Onsager's bound for 150 ions in an anisotropic harmonic trap

150 classical point ions move in three dimensions, each of charge q = 1. A pair at distance r has the energy qq′/r, and the trap gives each particle (x² + 4y² + 16z²)/2. Enclose the lowest energy E₀.

Bounds are rounded outwards (lower ones down, upper ones up), and the balanced spring constants down. Gaps come from the printed bounds.

Onsager's idea is to smear each charge over a ball of radius a. By Newton's theorem that can only lower the repulsions, and it adds the self-energy 3q²/(5a). The result is a charged fluid, whose energy is convex in its density, so it can't lie below the fluid's equilibrium.

The fluid. A uniform ellipsoid with charge Q = 150 cancels the trap if its semi-axes have the product 3Q/21 = 150/7 and its depolarizing factors are 1/21, 4/21 and 16/21. The semi-axes X, Y, Z = 8.28204, 3.12302, 0.82848 balance spring constants of 0.99999, 3.99997, 15.99998, just below the true ones, which keeps the bound valid. Its energy is 0.9Q² R_F(X², Y², Z²) = 20250 × 0.263526 ≈ 5336.40, with Carlson's elliptic integral.

Smearing also raises a particle's trap energy by (21/10)qa². The two costs are least at a³ = (1/7)q, when the ball has the fluid's density, and then total 0.9q²/a. So a = 0.5228, and with the unrounded a each particle costs 1.72164. Subtracting 258.25 gives E₀ ≥ 5078.15.

The best of 280 numerical descents gives 5078.15 ≤ E₀ ≤ 5082.82. Smearing adds 8.198 to each of its second moments Σqx², which the table compares with the fluid's.
axis | fluid's edge | farthest particle | fluid's moment | crystal's | smeared crystal's
x | 8.28 | 7.50 | 2058 | 2048 | 2056
y | 3.12 | 2.57 | 292.6 | 282.1 | 290.3
z | 0.83 | 0.41 | 20.59 | 13.27 | 21.47

Overlapping balls account for 11.7% of the gap (uncertified, from unrounded values): 486 pairs within 1.05, the closest at 0.79. The rest is the smeared crystal's energy above the fluid's. Relative to the correlation energy, 253.6, by which the crystal undercuts the 5336.40 of the fluid, the gap is 1.8%. Other shapes, each at its best size, do no better:
smearing | lower bound | gap
hollow spheres | 5065.2 | 6.9%
Gaussian clouds | 5069.3 | 5.3%

By the virial theorem the trap holds a third of E₀, so in any ground state its energy is between 1692.71 and 1694.28.